Intermediate Hamiltonians for the attractive Hellmann potential in two dimensions

In the continuum in two dimensions, H = −½∇² + V(r) in atomic units, with V(r) = −(1 + 0.5e^(−5r))/r. Bound the lowest level E with |m| = 1 and with |m| = 2, by splitting off a solvable Coulomb Hamiltonian H₀ and projecting the rest on N functions. Errors, in brackets, are relative to the binding energy.

Bounds are rounded outwards (lower ones down, upper ones up), and the Sturmians' κ and Z in the safe direction. Errors come from the printed numbers.

Write H = H₀ + W with W > 0. By Cauchy–Schwarz, W ≥ Σ|i⟩(B⁻¹)ᵢⱼ⟨j| for any N functions, where Bᵢⱼ = ⟨i|1/W|j⟩. Bazley takes H₀'s lowest eigenstates, so the levels are bounded below by those of an N×N matrix, but capped at the first level of H₀ that is left out. Ritz's upper bound uses ⟨i|W|j⟩ in place of B⁻¹. Integrals and eigenvalues are enclosed in interval arithmetic, and errors are measured from the middle of a validated node count's interval. The tables give that matrix's lowest eigenvalue, the cap, and the resulting bounds.

For |m| = 1, −0.22441241 < E < −0.22441240, and the next level is between −0.08050 and −0.08049. The base potential −1.5/r leaves W = 0.5(1 − e^(−5r))/r. H₀'s levels begin −0.5, −0.18 and −9/98, and its first two reduced radial functions are r^(3/2) e^(−r) and (1 − 2r/5)r^(3/2) e^(−3r/5). In the first, ⟨1/W⟩ ≈ 4.00826, whose inverse 0.249485 replaces ⟨W⟩ = 335/1029 ≈ 0.325559. For N = 2, with normalized functions, B ≈ [[4.00826, −1.47022], [−1.47022, 12.0017]] and B⁻¹ ≈ [[0.261222, 0.0320000], [0.0320000, 0.0872416]].
N | matrix's lowest | cap | lower | Ritz | lower, next level
1 | −0.2505 | −0.18 | −0.251 (12%) | −0.174 (22%) | −0.1800 (124%)
2 | −0.2455 | −9/98 | −0.246 (9.6%) | −0.211 (6.0%) | −0.0919 (14%)
3 | −0.2441 | −1/18 | −0.245 (9.2%) | −0.2144 (4.5%) | −0.0869 (8.0%)
4 | −0.2435 | −9/242 | −0.244 (8.7%) | −0.2153 (4.1%) | −0.0867 (7.7%)
6 | −0.2430 | −0.02 | −0.243 (8.3%) | −0.2160 (3.7%) | −0.0864 (7.3%)

The deeper base −5/r, tuned for N = 6, has the levels −50/9, −2 and −50/49. In its lowest state, ⟨1/W⟩ ≈ 0.1511672, whose inverse 6.61519 replaces ⟨W⟩ = 26800/3087 ≈ 8.68157. For N = 2, with normalized functions, B ≈ [[0.1511672, −0.05490440], [−0.05490440, 0.4501771]] and B⁻¹ ≈ [[6.92181, 0.844196], [0.844196, 2.32431]].
N | matrix's lowest | cap | lower | Ritz | lower, next level
1 | 1.060 | −2 | −2.00 (791%) | 3.13 (1490%) | −2.00 (2380%)
2 | −0.1467 | −50/49 | −1.021 (355%) | −0.092 (59%) | −1.021 (1170%)
3 | −0.224059 | −50/81 | −0.618 (175%) | −0.2164 (3.6%) | −0.618 (668%)
4 | −0.22680 | −50/121 | −0.414 (84%) | −0.2223 (0.94%) | −0.414 (414%)
6 | −0.22681 | −2/9 | −0.2269 (1.1%) | −0.2223 (0.94%) | −0.223 (177%)
The cap sets the lower bound on E at N = 1, 2, 3 and 4.

Bound Coulomb states are not complete, but the Sturmians Sₙ, which are r^(3/2) e^(−κr) times Laguerre polynomials orthonormal in the weight 1/r, are. With a base −Z/r, they make H₀ + ½κ² diagonal, with entries κ(n + 1.5) − Z for n = 0, 1, …. Projecting W on Sₙ/r then proves E ≥ −½κ² if that diagonal plus B⁻¹ is positive, and no omitted entry is negative. Any Z ≥ 1.5 keeps W positive, and Z is taken about as large as the omitted entries allow. The Ritz column uses its own κ, at which −½κ² is its result, with a safety margin of 0.00002%. For N = 1, κ = 0.67037 and Z = 1.67 give the entries −0.664445 and 0.005925, and B⁻¹ ≈ 0.664459 lifts the first to 0.000014. For N = 2, κ = 0.67007 and Z = 2.34 give the entries −1.334895, −0.664825 and 0.005245. Then B ≈ [[0.74909578, 0.0038953354], [0.0038953354, 0.75176132]], and the sum [[0.00008375, −0.006917], [−0.006917, 0.6654]] has determinant 7.9×10⁻⁶.
N | κ | Z | lower | Sturmian Ritz | time
1 | 0.67037 | 1.67 | −0.22470 (0.13%) | −0.224322 (0.040%) | 40 ms
2 | 0.67007 | 2.34 | −0.224497 (0.038%) | −0.224351 (0.027%) | 90 ms
3 | 0.669997 | 3 | −0.224448 (0.016%) | −0.224369 (0.019%) | 0.1 s
4 | 0.669973 | 3.6 | −0.224432 (0.0087%) | −0.224382 (0.014%) | 0.2 s
6 | 0.6699519 | 5 | −0.2244178 (0.0024%) | −0.224397 (0.0069%) | 0.4 s
From below, one Sturmian beats the best result with six bound states.

For |m| = 2, −0.0800040166 < E < −0.0800040165, and the next level is between −0.040819 and −0.040818. With the base −1.5/r, H₀'s levels begin −0.18, −9/98 and −1/18, and its first two reduced radial functions are r^(5/2) e^(−3r/5) and (1 − 6r/35)r^(5/2) e^(−3r/7). In the first, ⟨1/W⟩ ≈ 10.000104, whose inverse 0.09999896 replaces ⟨W⟩ = 3434565/28629151 ≈ 0.119967. For N = 2, with normalized functions, B ≈ [[10.0001, −3.37679], [−3.37679, 22.0000]] and B⁻¹ ≈ [[0.105465, 0.0161879], [0.0161879, 0.0479392]].
N | matrix's lowest | cap | lower | Ritz | lower, next level
1 | −0.08000104 | −9/98 | −0.0919 (15%) | −0.0600 (25%) | −0.0919 (125%)
2 | −0.081503 | −1/18 | −0.0816 (2.0%) | −0.0785 (1.9%) | −0.0556 (36%)
3 | −0.08138 | −9/242 | −0.0814 (1.7%) | −0.0789 (1.4%) | −0.04154 (1.8%)
4 | −0.08131 | −9/338 | −0.0814 (1.7%) | −0.07908 (1.2%) | −0.04153 (1.7%)
6 | −0.08124 | −9/578 | −0.0813 (1.6%) | −0.07920 (1.0%) | −0.04151 (1.7%)
The cap sets the lower bound on E at N = 1.

The deeper base −3.4/r, tuned for N = 6, has the levels −0.9248, −578/1225 and −578/2025. In its lowest state, ⟨1/W⟩ ≈ 0.919248, whose inverse 1.08785 replaces ⟨W⟩ ≈ 1.30412. For N = 2, with normalized functions, B ≈ [[0.919248, −0.310292], [−0.310292, 2.02211]] and B⁻¹ ≈ [[1.14727, 0.176048], [0.176048, 0.521547]].
N | matrix's lowest | cap | lower | Ritz | lower, next level
1 | 0.1630 | −578/1225 | −0.472 (490%) | 0.380 (575%) | −0.472 (1060%)
2 | −0.06001 | −578/2025 | −0.286 (257%) | −0.0495 (38%) | −0.286 (601%)
3 | −0.079162 | −578/3025 | −0.192 (140%) | −0.0783 (2.1%) | −0.192 (370%)
4 | −0.0800291 | −578/4225 | −0.1369 (71%) | −0.079959 (0.056%) | −0.1369 (235%)
6 | −0.0800338 | −0.08 | −0.080034 (0.037%) | −0.079968 (0.045%) | −0.0800 (96%)
The cap sets the lower bound on E at N = 1, 2, 3 and 4.

With Sturmians, the entries are κ(n + 2.5) − Z. For N = 1, κ = 0.429 and Z = 1.5 give the entries −0.4275 and 0.0015, and B⁻¹ ≈ 0.499964 lifts the first to 0.072. For N = 2, κ = 0.4000103 and Z = 1.8 give the entries −0.79997425, −0.39996395 and 0.00004635. Then B ≈ [[1.250040219, 0.00007770749973], [0.00007770749973, 1.250150915]], and the sum [[1.38×10⁻⁸, −0.0000497], [−0.0000497, 0.400]] has determinant 3.0×10⁻⁹.
N | κ | Z | lower | Sturmian Ritz | time
1 | 0.429 | 1.5 | −0.0921 (15%) | −0.080003978 (0.000048%) | 70 ms
2 | 0.4000103 | 1.8 | −0.08000413 (0.00014%) | −0.080003979 (0.000047%) | 0.2 s
From below, two Sturmians beat the best result with six bound states.